Jaynes–Cummings–Hubbard model on the triangular lattice at filling 1

Each site of the infinite triangular lattice holds any number of photons a, and one two-level atom with lowering operator σ, so that n = a†a + σ†σ counts excitations. A site has 6 neighbours.
H = −Σ_⟨ij⟩ K_ij + Σ u_i, with K_ij = a_i†a_j + h.c. and u = −16(a†σ + σ†a).
Bound e, the lowest energy per site at mean density ⟨n⟩ = 1.

Bounds and percentage ranges are rounded outwards (lower ends down, upper ends up). Gaps and other percentages come from the printed numbers.

Anderson's bound writes H as a sum of overlapping cluster Hamiltonians h, each at least its lowest level. A chemical potential handles the density: replacing u by v = u + 14n shifts e by 14. Each h conserves N = Σ n, so small N can be diagonalized (levels at or near the minimum are rounded down, to certified floors). For the tail of large N, h is bounded by a sum of one-site floors, since ±K_ij ≤ n_i + n_j, and a tangent to the lower polariton, −16√n, gives u ≥ −12 − (16/3)n.
A bond has h = −K₁₂ + (1/6)(v₁ + v₂). On |σ, σ⟩, |a, σ⟩, |a, a⟩, |aσ, 0⟩, |a², 0⟩ (symmetrized) it is [14/3, −(8/3)√2, 0, 0, 0; −(8/3)√2, 14/3, −(8/3)√2, −1, 0; 0, −(8/3)√2, 14/3, 0, −2; 0, −1, 0, 14/3, −(8/3)√2; 0, 0, −2, −(8/3)√2, 14/3]. For N = 0…5 the lowest levels are 0, −0.88, −1.3718, −1.304, −1.016, −0.596. For whole n the floor is (4/9)n − 2 ≥ 0.44n − 2 on each end, so h ≥ 0.44N − 4, which is at least −1.36 from N = 6 on. So e ≥ −14 + 3 × (−1.3718) ≥ −18.116.

For the star of bonds around a site, let h be 0.5u + 7.45n at the centre, plus the mean of 0.5u + 7.85n − 3K over its 6 neighbours. For N = 0…9 the lowest levels are 0, −1.037, −1.458, −1.771, −2.003, −2.161, −2.2425, −2.239, −2.142, −1.966, and none is below −1.728 from there to N = 26. For whole n the floor is (107/60)n − 6 ≥ 0.36n − 6 on the centre and (131/360)n − 1 ≥ 0.36n − 1 on each of 6 tips, so h ≥ 0.36N − 12, which is at least −2.28 from N = 27 on. The stars add up to H with u replaced by u + 15.3n, so e ≥ −15.3 − 2.28 ≥ −17.580.

Trial states bound e from above. The best Gutzwiller product of one-site states that was found has probabilities P(0), P(1), … ≈ 0.209, 0.604, 0.165, 0.020, 0.002, <0.001, … with |⟨a⟩| = 0.76 and |⟨σ⟩| = 0.42. From its unrounded amplitudes, on-site energy −13.8898 and hopping −3.4528 give e ≤ −17.342. Products of clusters of 2 sites, holding 1/6 of the bonds, give −17.349. Those of 3 sites, holding 1/3 of the bonds, give −17.357.

In the table, a cluster's bonds first have equal weights within a class, each with its share of its ends. Then each u, n and bond gets its own weight. The chemical potential is optimized for every entry. Sectors up to the listed N are certified one by one, on symmetric states, which hold the lowest level by Perron–Frobenius. An asterisk means that the tail's floor is reached, so a higher N could do better. Gaps from the reweighted bounds to −17.357 are relative to T = 3.44, the size of the hopping energy in the cluster product.
clusters | sites | N ≤ | states in the largest sector | e ≥ (equal) | e ≥ (reweighted) | gap | seconds
bonds | 2 | 18 | 37 | −18.116 | −18.116 | 22% | 0.08
pairs of adjacent bonds | 3 | 10 | 211 | −17.850 | −17.836 | 14% | 0.3
triangles | 3 | 10 | 77 | −17.828 | −17.828 | 14% | 0.1
two triangles on one bond | 4 | 15 | 2496 | −17.701 | −17.695 | 9.8% | 1
stars | 7 | 26 | 170005 | −17.607* | −17.539* | 5.3% | 78

For the stars, leaving the weights of n or of u unoptimized gives −17.573 or −17.539. With all weights free, also making equivalent sites agree on every P(n) up to n = 4 gives −17.532. Thus −17.532 ≤ e ≤ −17.357, and the Gutzwiller bound is too high by 0.43% to 5.6% of T.

With the hopping scaled by s, using reweighted two triangles on one bond:
s | e ≥ | Gutzwiller e ≤
1/4 | −16.074 (limited by the tail) | −16.000
1/2 | −16.362 | −16.042
3/4 | −16.922 | −16.557
5/4 | −18.595 | −18.258
3/2 | −19.575 | −19.253
2 | −21.686 | −21.396
As e is concave in s, the true hopping energy at s = 1 is at least (−21.686 + 17.357)/1 = −4.329 and at most (−17.357 + 16.362)/0.5 = −1.99.